Bounds on He₄⁶⁺ (triangle with a long tail, R = 1.25 bohr) carried over from other molecules

Two electrons move in the continuum around fixed nuclei: He(1), He(2) and He(3) form an equilateral triangle of side R, and He(4) is a distance 2R beyond He(3), on the line from the triangle's centre, where R = 1.25. In atomic units Ĥ = h₁ + h₂ + 1/r₁₂, with h = −∇²/2 − 2/r_He(1) − 2/r_He(2) − 2/r_He(3) − 2/r_He(4). Energies omit the nuclear repulsion, 3·4/1.25 + 4/2.5 + 2·4/3.637 ≈ 13.400. The point group is C2v, with He(1) at (0, 0.63, −1.17), He(2) at (0, −0.63, −1.17), He(3) at (0, 0, −0.08) and He(4) at (0, 0, 2.42). How well do certified results for other charges and sizes bound the energy E of its lowest singlet and triplet, with no new integral?

Bounds are rounded outwards (lower ones down, upper ones up), with L/κ and its weighted sum rounded down and the cost of missing charge up. Percentages come from the printed numbers.

Let another molecule have the certified lower bound L, and fit on some of these centres when enlarged κ times. Scaling gives κT − ΣZ/r + 1/r₁₂ ≥ L/κ with its charges Z, where T is the kinetic energy. Averaging over equivalent placings shares those charges out. From a library of solved molecules of comparable charge and size, a linear program picks some, with weights w that use no more repulsion than Ĥ has (Σw ≤ 1), and leave a share t = 1 − Σwκ ≥ 0 of T. If charges totalling z are missing once w is rounded down, they and tT are bounded like a hydrogenic atom, which costs z²/t for singlets and 5z²/(8t) for triplets. Then E is at least Σ wL/κ less that cost. Each row names a molecule, its charges and the centres that it is put on, and κ is the first two centres' distance here over that in the molecule (rounded up if irrational).

singlets of diatomics | L | κ | Z at He(1) | Z at He(3) | Z at He(4) | L/κ | w
Li₂⁴⁺ (3, 3) on He(1), He(2) | −11.539 | 1.25/2 = 0.625 | 3 | 0 | 0 | −18.463 | 4/31
Li₂⁴⁺ (3, 3) on He(3), He(4) | −10.670 | 2.5/3 = 5/6 | 0 | 3 | 3 | −12.804 | 6/31
Be₂⁶⁺ (4, 4) on He(3), He(4) | −18.805 | 2.5/2.5 = 1 | 0 | 4 | 4 | −18.805 | 11/31
B₂⁸⁺ (5, 5) on He(1), He(2) | −34.558 | 1.25/1 = 1.25 | 5 | 0 | 0 | −27.647 | 10/31
weighted sum |  | 1 | 2 | 2 | 2 | −20.4517 | 1

No charge is missing, so E ≥ −20.4517.

singlets of up to three centres | L | κ | Z at He(1) | Z at He(3) | Z at He(4) | L/κ | w
Li₂⁴⁺ (3, 3) on He(3), He(4) | −10.670 | 2.5/3 = 5/6 | 0 | 3 | 3 | −12.804 | 0.18
Be₂⁶⁺ (4, 4) on He(1), He(4) | −18.805 | 3.636641/2.5 ≈ 1.45466 | 2 | 0 | 4 | −12.928 | 1/3
Be₂⁶⁺ (4, 4) on He(3), He(4) | −18.805 | 2.5/2.5 = 1 | 0 | 4 | 4 | −18.805 | 0.03
Be₃¹⁰⁺ (4, 4, 4) on He(1), He(2), He(3) | −29.317 | 1.25/1.25 = 1 | 4 | 4 | 0 | −29.317 | 1/3
weighted sum |  | 0.99822 | 2 | 299/150 | 299/150 | −16.9506 | 263/300

With z = 1/150 + 1/150 and t = 0.00178, E ≥ −16.9506 − 0.0999 = −17.0505.

singlets of up to four centres | L | κ | Z at He(1) | Z at He(3) | Z at He(4) | L/κ | w
LiHe₂H⁶⁺ (2, 2, 1, 3) on He(1), He(2), He(3), He(4) | −11.446 | 1.25/1.25 = 1 | 2 | 1 | 3 | −11.446 | 0.5
LiHe₂H⁶⁺ (2, 2, 3, 1) on He(1), He(2), He(3), He(4) | −15.062 | 1.25/1.25 = 1 | 2 | 3 | 1 | −15.062 | 0.5
weighted sum |  | 1 | 2 | 2 | 2 | −13.2540 | 1

No charge is missing, so E ≥ −13.2540. From above, the library's best singlet trial function for this shape, that of He₃H⁵⁺ (2, 2, 2, 1) on He(1), He(2), He(3), He(4), with κ = 1, has T ≤ 3.976, 1/r₁₂ ≤ 1.025 and Σ1/r ≥ 2.598 at He(1)/He(2), 2.715 at He(3) and 0.633 at He(4), so E ≤ 3.976 + (1.025 − 4·2.598 − 2·2.715 − 2·0.633) ≤ −12.087.

triplets of diatomics | L | κ | Z at He(1) | Z at He(3) | Z at He(4) | L/κ | w
Be₂⁶⁺ (4, 4) on He(3), He(4) | −18.805 | 2.5/2.5 = 1 | 0 | 4 | 4 | −18.805 | 0.5
B₂⁸⁺ (5, 5) on He(1), He(2) | −34.001 | 1.25/1 = 1.25 | 5 | 0 | 0 | −27.201 | 0.4
weighted sum |  | 1 | 2 | 2 | 2 | −20.2829 | 0.9

No charge is missing, so E ≥ −20.2829.

triplets of up to three centres | L | κ | Z at He(1) | Z at He(3) | Z at He(4) | L/κ | w
BeLi⁵⁺ (4, 3) on He(4), He(3) | −14.909 | 2.5/2.5 = 1 | 0 | 3 | 4 | −14.909 | 0.115
BLi⁶⁺ (5, 3) on He(4), He(1) | −19.815 | 3.636641/2.5 ≈ 1.45466 | 1.5 | 0 | 5 | −13.622 | 0.282
BLi⁶⁺ (5, 3) on He(4), He(3) | −19.815 | 2.5/2.5 = 1 | 0 | 3 | 5 | −19.815 | 0.025
He₃⁴⁺ (2, 2, 2) on He(1), He(2), He(3) | −7.643 | 1.25/2 = 0.625 | 2 | 2 | 0 | −12.229 | 0.153
Li₃⁷⁺ (3, 3, 3) on He(1), He(2), He(3) | −16.639 | 1.25/1.5 = 5/6 | 3 | 3 | 0 | −19.967 | 0.423
weighted sum |  | 0.99833912 | 1.998 | 1.995 | 1.995 | −16.3684 | 0.998

With z = 2·0.002 + 0.005 + 0.005 and t = 0.00166088, E ≥ −16.3684 − 0.0738 = −16.4422.

triplets of up to four centres | L | κ | Z at He(1) | Z at He(3) | Z at He(4) | L/κ | w
LiHe₂H⁶⁺ (2, 2, 1, 3) on He(1), He(2), He(3), He(4) | −11.446 | 1.25/1.25 = 1 | 2 | 1 | 3 | −11.446 | 0.5
LiHe₂H⁶⁺ (2, 2, 3, 1) on He(1), He(2), He(3), He(4) | −13.681 | 1.25/1.25 = 1 | 2 | 3 | 1 | −13.681 | 0.5
weighted sum |  | 1 | 2 | 2 | 2 | −12.5635 | 1

No charge is missing, so E ≥ −12.5635. From above, the library's best triplet trial function for this shape, that of He₃H⁵⁺ (2, 2, 2, 1) on He(1), He(2), He(3), He(4), with κ = 1, has T ≤ 5.219, 1/r₁₂ ≤ 0.734 and Σ1/r ≥ 2.337 at He(1)/He(2), 3.047 at He(3) and 0.675 at He(4), so E ≤ 5.219 + (0.734 − 4·2.337 − 2·3.047 − 2·0.675) ≤ −10.839.

Solving this system directly shows the losses. In brackets is each bound's distance from the direct upper bound, relative to the ionization energy (the ion's ground energy, from a separate trial function, less this level's upper bound: −6.599 + 12.097 = 5.498 for ¹A₁, −6.599 + 10.852 = 4.253 for ³A₁):

spin | direct enclosure | direct, without electron repulsion | carried lower bounds | carried upper bound
singlet | [−12.0971279, −12.0970810] | −13.202 (20%) | −20.4517 (152%), −17.0505 (90%), −13.2540 (21%) | −12.087 (0.18%)
triplet | [−10.852878, −10.852660] | −11.602 (18%) | −20.2829 (222%), −16.4422 (131%), −12.5635 (40%) | −10.839 (0.32%)